A correlation in the Ising model with couplings of both signs on the square lattice with two types of bond

The infinite square lattice has sites A and B in each cell (x,y). With a bare letter meaning cell 0, the bonds of type 1 are the translates of A–B, A–B(−1,0) and A–B(0,−1); those of type 2 are the translates of A–B(−1,−1). Each site has a spin + or −, and δᵢⱼ is 1 for equal spins and 0 otherwise. The Boltzmann weight has a factor (3/4)^δᵢⱼ for each bond of type 1 and (5/3)^δᵢⱼ for each bond of type 2. Up to a shift of the energy's zero, that is H = −ΣJσᵢσⱼ with βJ₁ = −0.144 and βJ₂ = 0.255. Bound ⟨δᵢⱼ⟩ on sites A and B(−1,0), averaged over the lattice's symmetries, in any periodic Gibbs state.

Bounds are rounded outwards (lower ones down, upper ones up), and the gaps between them come from the printed numbers.

Averaging over lattice symmetries and reversing all spins keeps a state Gibbs. In a Gibbs state any finite set of free sites has Boltzmann probabilities given its boundary (the Dobrushin–Lanford–Ruelle equations), but the boundary's distribution is unknown. So any quantity's average lies between its least and greatest conditional mean, and terms that average to zero by symmetry may be added to it first. The tables give these conditional means, with one boundary state for each distinct row of means, and in each ⟨X⟩ is the wanted average.

Let site 0 = A be free, with the boundary 1 = B, 2 = B(−1,0), 3 = B(0,−1), 4 = B(−1,−1). Take X = (δ₀₂ + δ₀₃)/2, Y = (δ₁₂ + δ₁₃)/2 and V = (δ₂₄ + δ₃₄)/2. By symmetry ⟨Y⟩ = ⟨V⟩.
boundary | odds +:− | X | Y | V | X + (1/6)(Y − V) | X + (2/7)(Y − V)
++++ | 45:64 | 45/109 | 1 | 1 | 0.413 | 0.413
+++− | 81:320 | 81/401 | 1 | 0 | 0.369 | 0.488
++−+ | 5:4 | 1/2 | 1/2 | 1/2 | 0.500 | 1/2
+−−+ | 20:9 | 9/29 | 0 | 0 | 9/29 | 0.310
+−−− | 4:5 | 5/9 | 0 | 1 | 0.389 | 0.270
X + (1/6)(Y − V) is least at +−−+, so ⟨X⟩ ≥ 9/29. X + (2/7)(Y − V) is greatest at ++−+, so ⟨X⟩ ≤ 1/2.

Let sites 0 = B(−1,0) and 1 = A be free, with the boundary 2 = A(−1,0), 3 = A(−1,1), 4 = A(0,1), 5 = B, 6 = B(0,−1), 7 = B(−1,−1). Take X = δ₀₁, Y = (δ₀₅ + δ₁₂)/2, V = (δ₀₇ + δ₁₄)/2 and W = (δ₀₇ + δ₁₄ + δ₂₃ + δ₃₄ + δ₅₆ + δ₆₇)/6. By symmetry ⟨Y⟩ = ⟨V⟩ and ⟨Y⟩ = ⟨W⟩.
boundary | odds ++:+−:−+:−− | X | Y | V | W | X + (4/21)(Y − V) + (1/18)(Y − W) | X + (5/19)(Y − V) − (2/27)(Y − W)
++++++ | 225:320:320:256 | 0.429 | 0.486 | 0.486 | 0.829 | 0.410 | 0.454
+++++− | 405:1600:576:1280 | 0.436 | 0.387 | 0.367 | 0.622 | 0.427 | 0.459
++++−+ | 225:180:320:144 | 369/869 | 475/869 | 475/869 | 448/869 | 0.426 | 0.422
++++−− | 45:100:64:80 | 125/289 | 127/289 | 253/578 | 560/867 | 0.421 | 0.448
+++−++ | 225:180:320:144 | 369/869 | 0.5806 | 475/869 | 0.6822 | 0.425 | 0.441
+++−+− | 45:100:64:80 | 125/289 | 253/578 | 253/578 | 277/578 | 0.430 | 0.436
+++−−+ | 900:405:1280:324 | 0.421 | 0.650 | 0.599 | 0.700 | 0.428 | 0.438
+++−−− | 180:225:256:180 | 360/841 | 436/841 | 436/841 | 706/841 | 0.410 | 0.452
++−++− | 729:2880:2880:6400 | 0.55311 | 0.28001 | 0.71999 | 0.57333 | 0.453 | 0.45905
++−+−+ | 405:324:1600:720 | 0.3690 | 0.4483 | 0.2908 | 0.2636 | 0.40926 | 0.397
++−+−− | 81:180:320:400 | 481/981 | 331/981 | 650/981 | 0.554 | 0.416 | 0.421
++−−++ | 405:324:1600:720 | 0.369 | 0.709 | 0.291 | 0.430 | 0.464 | 0.458
++−−+− | 81:180:320:400 | 481/981 | 0.571 | 650/981 | 0.388 | 0.483 | 0.453
++−−−+ | 1620:729:6400:1620 | 0.3125 | 0.7735 | 0.2265 | 0.4088 | 0.437 | 0.429
+−++−+ | 25:20:20:9 | 17/37 | 45/74 | 45/74 | 15/74 | 0.482 | 0.429
+−++−− | 45:100:36:45 | 45/113 | 1/2 | 81/226 | 97/339 | 0.437 | 0.420
+−+−++ | 25:20:20:9 | 17/37 | 1/2 | 45/74 | 41/111 | 0.446 | 0.421
+−+−+− | 45:100:36:45 | 45/113 | 81/226 | 81/226 | 27/226 | 0.412 | 0.381
+−−+−− | 9:20:20:25 | 17/37 | 29/74 | 45/74 | 119/222 | 0.410 | 0.413
+−−−++ | 45:36:100:45 | 45/113 | 145/226 | 81/226 | 307/678 | 0.463 | 0.459
X + (4/21)(Y − V) + (1/18)(Y − W) is least at ++−+−+, so ⟨X⟩ ≥ 0.4092. X + (5/19)(Y − V) − (2/27)(Y − W) is greatest at ++−++−, so ⟨X⟩ ≤ 0.4591.

Using every such identity gives a linear program for the boundary states' probabilities. Each row below adds one set of free sites, which replaces any that it contains. Gaps are relative to |⟨δᵢⱼ⟩ − 1/2|, the distance from random states, which is 0.0668 at the last row's midpoint.
region added | unknowns | ⟨δᵢⱼ⟩ ≥ | ⟨δᵢⱼ⟩ ≤ | gap | time
each single site | 6 | 0.310 | 0.500 | 284% | <0.01 s
B(−1,0), A | 20 | 0.410 | 0.455 | 67% | <0.01 s
B(−1,−1), A | 34 | 0.414 | 0.451 | 55% | 0.01 s
A, B | 48 | 0.414 | 0.451 | 55% | 0.03 s
B(−1,0), A, A(0,1) | 78 | 0.423 | 0.444 | 31% | 0.04 s
A, B, A(0,1) | 128 | 0.424 | 0.442 | 27% | 0.06 s
A, B, A(1,0), A(0,1) | 136 | 0.4287 | 0.4363 | 11% | 0.05 s
A, B, A(1,0), A(0,1), A(1,1) | 72 | 0.4287 | 0.4360 | 11% | 0.02 s
B(−1,0), A, B, A(1,0), A(0,1), A(1,1) | 256 | 0.4317 | 0.4347 | 4.5% | 0.4 s
B(0,−1), B(−1,0), A, B, A(1,0), A(0,1), A(1,1) | 272 | 0.4317 | 0.4347 | 4.5% | 0.6 s

In row 9, the range is [0.4172, 0.4579] from one region and its own symmetries alone, the same with identities between single sites and [0.4315, 0.4348] with those between pairs. With the weight (3/4)^(δᵢⱼ) changed to w^(δᵢⱼ), row 9 gives [0.2820, 0.3404] at w = 2/5, [0.3794, 0.3942] at w = 3/5, [0.4560, 0.4570] at w = 5/6 and [0.4766, 0.4769] at w = 10/11.